The first gap of a non-separable three-dimensional optical lattice, without searching the zone

An atom in the infinite continuum has H = −(∂x² + ∂y² + ∂z²) + V, of period 2π in each coordinate, with

V = −0.6 C₁ − 0.6 C₂ − 0.5 C₃ + 0.5 C₄ − 0.4 C₅ + 0.2 C₆
C₁ = cos x
C₂ = cos y
C₃ = cos z
C₄ = cos x cos y
C₅ = cos y cos z
C₆ = cos 2x cos y cos z

All quantities are dimensionless, and Eₙ(k) is the nth Bloch level. Bound Δ = min E₂(k) − max E₁(k).

Bounds are rounded outwards (lower ones down, upper ones up). Percentages and bounds on Δ come from the printed numbers.

First compare with separable potentials. For factors in [−1, 1], a product falls short of 1 by at most the sum of their shortfalls, and is at most the mean of their squares. Both bounds are exact at the origin:

−1 + cos x + cos y ≤ C₄ ≤ 1/2 + (1/4) cos 2x + (1/4) cos 2y
−1 + cos y + cos z ≤ C₅ ≤ 1/2 + (1/4) cos 2y + (1/4) cos 2z
−2 + cos 2x + cos y + cos z ≤ C₆ ≤ 1/2 + (1/6) cos 4x + (1/6) cos 2y + (1/6) cos 2z
V ≥ V₋ = −1.1 − 0.1 cos x + 0.2 cos 2x + 0.1 cos y − 0.1 cos 2y − 0.3 cos z − 0.1 cos 2z
V ≤ V₊ = 0.75 − 0.6 cos x + 0.125 cos 2x + (1/30) cos 4x − cos y + (19/120) cos 2y − 0.9 cos z + (1/30) cos 2z

Their bands are sums of one-dimensional bands, whose edges are periodic or antiperiodic levels. Leaving out the constants:

axis | V₋: band 1 starts above | V₋: band 2 starts above | V₊: band 1 ends below
x | −0.010 | 0.286 | −0.074
y | −0.007 | 0.299 | −0.318
z | −0.048 | 0.394 | −0.274

So E₁ ≤ 0.75 − 0.074 − 0.318 − 0.274 = 0.084 and, exciting along x, E₂ ≥ −1.1 + 0.286 − 0.007 − 0.048 = −0.869. These bounds overlap, so they don't decide whether there is a gap.

Next put walls at x, y, z = ±π. Every Bloch state is allowed by free (Neumann) walls, and every state within hard (Dirichlet) walls obeys any Bloch condition. So at all k, E₂ is at least the second free level N₂, and E₁ at most the first hard level D₁. The box's states separate by parity. Term by term V ≥ −(0.6×1 + 0.6×1 + 0.5×1 + 0.5×1 + 0.4×1 + 0.2×1) = −2.8, and subdividing the cell proves V ≥ v = −1.71.

The factor cosⁿ(x/2) vanishes on the walls, and has ⟨−∂x²⟩ = n²/(8n − 4) and ⟨cos hx⟩ = n!²/[(n − h)!(n + h)!]. The product with n = 1, 2 and 2 has kinetic energy 1/4 + 1/3 + 1/3, and ⟨C₁⟩ = 1/2, ⟨C₂⟩ = 2/3, ⟨C₃⟩ = 2/3, ⟨C₄⟩ = 1/3, ⟨C₅⟩ = 4/9 and ⟨C₆⟩ = 0. So D₁ ≤ −0.127.

N₂ is the least of the second all-even free level and the other parities' lowest ones.

In large bases of sines and cosines, Ritz's method and a Schur complement, with V ≥ −1.71 on the omitted functions, give:

walls | first function | its energy | lowest level | second level
free | 1 | 0 | [−0.443, −0.442] | [0.550, 0.551]
free | sin(z/2) | 0.5 | [0.251, 0.252] | –
free | sin(y/2) | 0.55 | [0.172, 0.173] | –
free | sin(x/2) | 0.55 | [0.00725, 0.00726] | –
free | sin(y/2) sin(z/2) | 0.95 | [0.642, 0.643] | –
free | sin(x/2) sin(z/2) | 1.05 | [0.766, 0.767] | –
free | sin(x/2) sin(y/2) | 1.225 | [0.948, 0.949] | –
free | sin(x/2) sin(y/2) sin(z/2) | 1.625 | [1.439, 1.440] | –
hard | cos(x/2) cos(y/2) cos(z/2) | −0.075 | [−0.17623, −0.17622] | –

So N₂ ≥ 0.00725, from the sin(x/2) level, D₁ ≤ −0.17622, and Δ ≥ 0.18347. Conversely, E₂ ≤ 0.00726 at k = (1/2, 0, 0) and E₁ ≥ −0.17623 at (1/2, 1/2, 1/2), so Δ ≤ 0.18349. Reflected in the walls, a box's states are Bloch states, and here the walls lose nothing within the precision. Smaller bases, with at least one function for each level, fall short of that upper bound on Δ as follows.

kinetic energy up to | free functions | N₂ ≥ | D₁ ≤ | Δ ≥ | relative shortfall | time
1 | 11 | −0.84 | −0.07 | −0.77 | 520% | 36 ms
2.5 | 35 | −0.01 | −0.07 | 0.06 | 67% | 0.3 s
5 | 78 | 0.0030 | −0.1746 | 0.1776 | 3.2% | 0.1 s
10 | 184 | 0.00723 | −0.17611 | 0.18334 | 0.082% | 0.2 s
20 | 471 | 0.00725 | −0.17622 | 0.18347 | 0.011% | 0.2 s

Moving one pair of walls to 0 and 2π gives N₂ ≥ −0.322 and D₁ ≤ 0.089 for x; N₂ ≥ −0.371 and D₁ ≤ 0.342 for y; N₂ ≥ −0.382 and D₁ ≤ 0.527 for z. Each of these fails to separate the bands.